Weighted clusters for the spin-1/2 Heisenberg model on the body-centred tetragonal lattice, J = (−1, 0.2)

Spins 1/2 sit on the infinite body-centred tetragonal lattice (square layers, each over the squares' centres of the last). Its 3D cell has one site (A), and A(0,0,1) is A shifted by (0,0,1) cells. Each cell's six bonds form two symmetry classes:
class 1, J₁ = −1: A–A(0,0,1), A–A(1,−1,0) (in a layer, making sheets)
class 2, J₂ = 0.2: A–A(1,0,0), A–A(0,1,0), A–A(1,0,1), A–A(0,1,1) (between layers, making a connected net)
H = Σ J Sᵢ·Sⱼ counts each bond once, with ħ = 1. Bound the ground-state energy per site, e.

Bounds are rounded outwards (lower ones down, upper ones up), and a tiny safety margin can shift even round values. Gaps and percentages come from the printed numbers.

Let c₁, c₂ be the means of ⟨S·S⟩ over each class. Then e = −2c₁ + 0.8 c₂. Adding angular momenta shows −c₁ ≥ −1/4 on a bond and 8c₂ ≥ −5/2 on an eight-arm star. Multiplying by 2 and 0.1 and summing gives e ≥ −0.7500.

Any state bounds e from above. These repeat a unit along the given cell vectors, perhaps with commuting or disjoint gates on top, so that interval arithmetic can evaluate them on the infinite lattice.
optimized unit | repeated by | e ≤
two unentangled spins | (1,1,1) (1,−1,0) (0,0,1) | −0.7 + 10⁻⁶
two spins with 12 commuting gates exp(−iθSᶻSᶻ), one a bond, in local axes | (1,1,1) (1,−1,0) (0,0,1) | −0.7115
one 4-site cluster | (1,1,1) (1,−1,1) (1,−1,−1) | −0.7022
one 4-site cluster joined by one 4-site gate | (1,1,1) (1,−1,1) (1,−1,−1) | −0.7045

For Anderson's cluster bound, spread one cell's total couplings, −2 for c₁ and 0.8 for c₂, over the matching terms in a cluster, to make an operator W. Averaged over its symmetry copies, ⟨W⟩ = e in the ground state, so e ≥ λ for its lowest eigenvalue λ. The weights can be tuned, and other terms added with weights that cancel over equivalent places, since neither changes that average. These are six of 50 clusters tried with tuned weights, each the best trade-off of bound and simplicity in its size range, except IV, picked as a weaker contrast:
I, a triangle with two of its 22 neighbours: A, A(1,0,0), A(0,1,0), A(1,0,1), A(0,1,1)
II, a class-2 square with four of its 26 neighbours: A, A(1,0,0), A(1,1,1), A(0,1,1), A(1,0,−1), A(2,−1,0), A(0,1,2), A(−1,2,1)
III, A with eight of its twelve neighbours and two further sites: A, A(1,0,0), A(−1,0,0), A(0,1,0), A(0,−1,0), A(1,0,1), A(−1,0,−1), A(0,1,1), A(0,−1,−1), A(1,1,1), A(−1,−1,−1)
IV, a class-1 bond with ten of its 18 neighbours: A, A(0,0,1), A(0,0,−1), A(0,0,2), A(−1,0,0), A(0,−1,0), A(1,0,1), A(0,1,1), A(1,−1,0), A(−1,1,0), A(1,−1,1), A(−1,1,1)
V, A with its twelve neighbours: A, A(0,0,1), A(0,0,−1), A(1,−1,0), A(−1,1,0), A(1,0,0), A(−1,0,0), A(0,1,0), A(0,−1,0), A(1,0,1), A(−1,0,−1), A(0,1,1), A(0,−1,−1)
VI, a class-1 square with two of its 26 neighbours and ten further sites: A, A(0,0,1), A(1,−1,1), A(1,−1,0), A(0,−1,0), A(1,0,1), A(−1,−1,0), A(0,−2,0), A(2,0,1), A(1,1,1), A(−1,−1,−1), A(0,−2,−1), A(2,0,2), A(1,1,2), A(−1,−2,−1), A(2,1,2)

The table has certified lower bounds on e, with the number of free weights in brackets. The gap is from a row's best bound to the best trial state's energy, relative to that energy's magnitude, 0.7115.
cluster | sites | bonds by class | equal weights | tuned weights | added pair terms | added four-site terms | gap | seconds
I | 5 | 4+4 | −0.8001 | none free | none free | none free | 12% | <0.1
II | 8 | 4+4 | −0.7926 | none free | −0.7925 (1) | none free | 11% | 0.2
III | 11 | 8+16 | −0.7709 | −0.7501 (1) | −0.7501 (2) | −0.7501 (4) | 5.4% | 0.2
IV | 12 | 11+16 | −0.7639 | −0.7568 (5) | −0.7550 (9) | −0.7548 (69) | 6.1% | 3
V | 13 | 12+24 | −0.7578 | −0.7501 (2) | −0.7501 (3) | −0.7501 (14) | 5.4% | 0.6
VI | 16 | 12+24 | −0.7630 | −0.7487 (3) | −0.7432 (8) | not run | 4.5% | 9
On VI, tuned weights close 28% of the gap from −0.7630 and added pair terms 11%. The 11 sites of III beat the 12 of IV by 0.0047.

Number the sites of III from 1 to 11. Each row's terms share its weight evenly.
for | terms | equal weight | mean in a ground state of that W | tuned weight
c₁ | 2–4, 2–6, 3–5, 3–7, 4–8, 5–9, 6–8, 7–9 | −2 | 0.250 | −2
c₂ | 1–2, 1–3, 1–4, 1–5, 1–6, 1–7, 1–8, 1–9 | 0.4 | −0.304 | 0.8
c₂ | 2–10, 3–11, 4–10, 5–11, 6–10, 7–11, 8–10, 9–11 | 0.4 | −0.373 | 0
Equal weights let c₂ be −0.373 on 2–10 but −0.304 on the equivalent 1–2. Tuning gives these two terms the weights 0 and 0.10, and both means become −0.312 in a mixture of the tuned W's lowest states. For total Sᶻ = 5/2, 7/2, 9/2, 11/2, W's lowest levels are −0.7500, −0.7500, −0.7500, −0.3000, and no other sector goes below the least of them. With these rounded weights, interval Cholesky factorization proves W ≥ −0.7501, so e ≥ −0.7501.

The best lower bound is the table's entry for VI with added pair terms, whose certificate isn't printed. So −0.7432 ≤ e ≤ −0.7115, which is 0.0115 to 0.0432 below the unentangled state's −0.7. Quantum Monte Carlo on 1000 sites at temperature 1/40 gives an uncertified −0.7146 ± 0.0002, 90% of the way from the lower bound to the upper.
uncertified mean | optimum of cluster VI | best trial state | difference × coefficient in e
c₁ | 0.2500 | 0.2467 | 0.0066
c₂ | −0.3040 | −0.2727 | 0.0250
The last column adds up to 0.0316, which differs from cluster VI's gap of 0.0317 owing to rounding.

Retuning cluster III, without added terms, at other values of J₂ gives these bounds, beside its uncertified means:
J₂ | e ≥ | c₁ | c₂
−0.4 | −0.9001 | 0.25 | 0.25
−0.2 | −0.7001 | 0.25 | 0.25
0 | −0.5001 | 0.25 | −0.01
0.4 | −1.0001 | 0.25 | −0.31
0.6 | −1.2501 | 0.25 | −0.31
1 | −1.7501 | 0.25 | −0.31
Used as a trial state at another J₂, the original ground state has energy e + (4c₂)(J₂ − 0.2), which can't be below that row's bound. Since e ≤ −0.7115, J₂ = 1 gives c₂ ≥ (−1.7501 + 0.7115)/3.2 ≥ −0.325 and J₂ = 0 gives c₂ ≤ (−0.5001 + 0.7115)/(−0.8) ≤ −0.264.